Certified correlations of the spin-½ XX chain with a three-spin term

Each site n ∈ ℤ has a spin Sₙ of length ½ (ħ = 1), and

H = Σₙ [SˣₙSˣₙ₊₁ + SʸₙSʸₙ₊₁ + 3 (SˣₙSᶻₙ₊₁Sˣₙ₊₂ + SʸₙSᶻₙ₊₁Sʸₙ₊₂)].

Bound the mean of O = SᶻₙSᶻₙ₊₂, averaged over n, in every ground state, and then other correlations.

Bounds are rounded outwards (lower ones down, upper ones up). Widths come from the printed bounds.

The spectrum of O runs from −0.25 to 0.25. A matrix-product state of bond dimension χ = 48 has energy at most U = −0.5335 per site. A ground state of H is a trial state for H + tΣₙO, so if that operator's energy is at least L(t), then t⟨O⟩ ≥ L(t) − U.

For t = 2, that operator is the sum of the translates of

K = 0.5 (Sˣ₂Sˣ₃ + Sʸ₂Sʸ₃) + 0.5 (Sˣ₃Sˣ₄ + Sʸ₃Sʸ₄) + 1.5 (Sˣ₁Sᶻ₂Sˣ₃ + Sʸ₁Sᶻ₂Sʸ₃) + 1.5 (Sˣ₃Sᶻ₄Sˣ₅ + Sʸ₃Sᶻ₄Sʸ₅) + Sᶻ₁Sᶻ₃ + Sᶻ₃Sᶻ₅.

The sectors of K begin at −0.9013 for total Sᶻ = ±½, −0.9013 for ±3/2 and 0.5 for ±5/2. The lowest is a root of 64λ³ − 42λ + 9. So ⟨O⟩ ≥ (−0.902 + 0.5335)/2 ≥ −0.185.

For t = −2, take

K = 0.32 (Sˣ₁Sˣ₂ + Sʸ₁Sʸ₂) + 0.36 (Sˣ₂Sˣ₃ + Sʸ₂Sʸ₃) + 0.32 (Sˣ₃Sˣ₄ + Sʸ₃Sʸ₄) + 1.5 (Sˣ₁Sᶻ₂Sˣ₃ + Sʸ₁Sᶻ₂Sʸ₃) + 1.5 (Sˣ₂Sᶻ₃Sˣ₄ + Sʸ₂Sᶻ₃Sʸ₄) − Sᶻ₁Sᶻ₃ − Sᶻ₂Sᶻ₄.

The sectors of K begin at −0.5 for total Sᶻ = −2, −0.633 for −1, −0.640 for 0, −0.453 for 1 and −0.5 for 2. So ⟨O⟩ ≤ (−0.640 + 0.5335)/(−2) ≤ 0.054.

Averaged over translations, any state's density matrix on S₁…S₇ has equal marginals on its first and last six spins. Minimizing the energy over all such matrices, at round values of t picked with hindsight from the optimization below, gives:

t | L(t) | ⟨O⟩
−1 | −0.545 | ≤ 0.012
−0.5 | −0.550 | ≤ 0.033
−0.2 | −0.5768 | ≤ 0.217
1 | −0.704 | ≥ −0.171
2 | −0.842 | ≥ −0.155
5 | −1.452 | ≥ −0.184

With t optimized for each side, and shown rounded, the interval closes as follows. Each row rests on separate certificates, which are not printed. At infinite t, H drops out, which leaves a bound on O alone, such as an end of its spectrum. Widths are fractions of the operator's spectral range.

cluster | L(0) | best t (lower, upper) | ⟨O⟩ | width | time
S₁S₂S₃ | −0.846 | ∞, −2.04 | −0.25 to 0.082 | 66% | 0.03 s
S₁…S₄ | −0.75001 | ∞, −2.06 | −0.25 to 0.045 | 59% | 0.05 s
S₁…S₅ | −0.614 | 2.328, −0.74 | −0.168 to 0.026 | 39% | 0.06 s
S₁…S₆ | −0.598 | 1.94, −0.727 | −0.157 to 0.016 | 35% | 0.1 s
S₁…S₇ | −0.597 | 1.926, −0.646 | −0.154 to 0.005 | 32% | 0.3 s

Without any U, S₁…S₇ allows −0.25 to 0.25; with U = −0.336 (χ = 1), −0.223 to 0.120; with U = −0.472 (χ = 2), −0.184 to 0.055; with U = −0.51 (χ = 4), −0.166 to 0.034; with U = −0.5261 (χ = 8), −0.158 to 0.016.

The same method bounds other means. The last two columns, from the density matrix that gives L(0) and from the trial state, are uncertified.

operator | spectral range | proved on S₁…S₇ | width | at L(0) | trial state
SˣₙSˣₙ₊₁ + SʸₙSʸₙ₊₁ | 1 | −0.247 to −0.003 | 24% | −0.115 | −0.121
SˣₙSᶻₙ₊₁Sˣₙ₊₂ + SʸₙSᶻₙ₊₁Sʸₙ₊₂ | 0.5 | −0.177 to −0.095 | 16% | −0.160 | −0.138
SᶻₙSᶻₙ₊₁ | 0.5 | −0.061 to 0.035 | 19% | −0.008 | −0.013
SᶻₙSᶻₙ₊₂ | 0.5 | −0.154 to 0.005 | 32% | −0.098 | −0.074
SˣₙSˣₙ₊₂ + SʸₙSʸₙ₊₂ | 1 | −0.070 to 0.198 | 27% | 0.072 | 0.052
SᶻₙSᶻₙ₊₃ | 0.5 | −0.076 to 0.066 | 28% | −0.001 | −0.005
SˣₙSˣₙ₊₃ + SʸₙSʸₙ₊₃ | 1 | −0.177 to 0.037 | 21% | −0.077 | −0.059
SᶻₙSᶻₙ₊₄ | 0.5 | −0.077 to 0.073 | 30% | −0.001 | 0.001
SˣₙSˣₙ₊₄ + SʸₙSʸₙ₊₄ | 1 | −0.159 to 0.151 | 31% | −0.077 | −0.034

The signs of ⟨SᶻₙSᶻₙ₊₁⟩, ⟨SᶻₙSᶻₙ₊₂⟩, ⟨SˣₙSˣₙ₊₂ + SʸₙSʸₙ₊₂⟩, ⟨SᶻₙSᶻₙ₊₃⟩, ⟨SˣₙSˣₙ₊₃ + SʸₙSʸₙ₊₃⟩, ⟨SᶻₙSᶻₙ₊₄⟩ and ⟨SˣₙSˣₙ₊₄ + SʸₙSʸₙ₊₄⟩ stay open.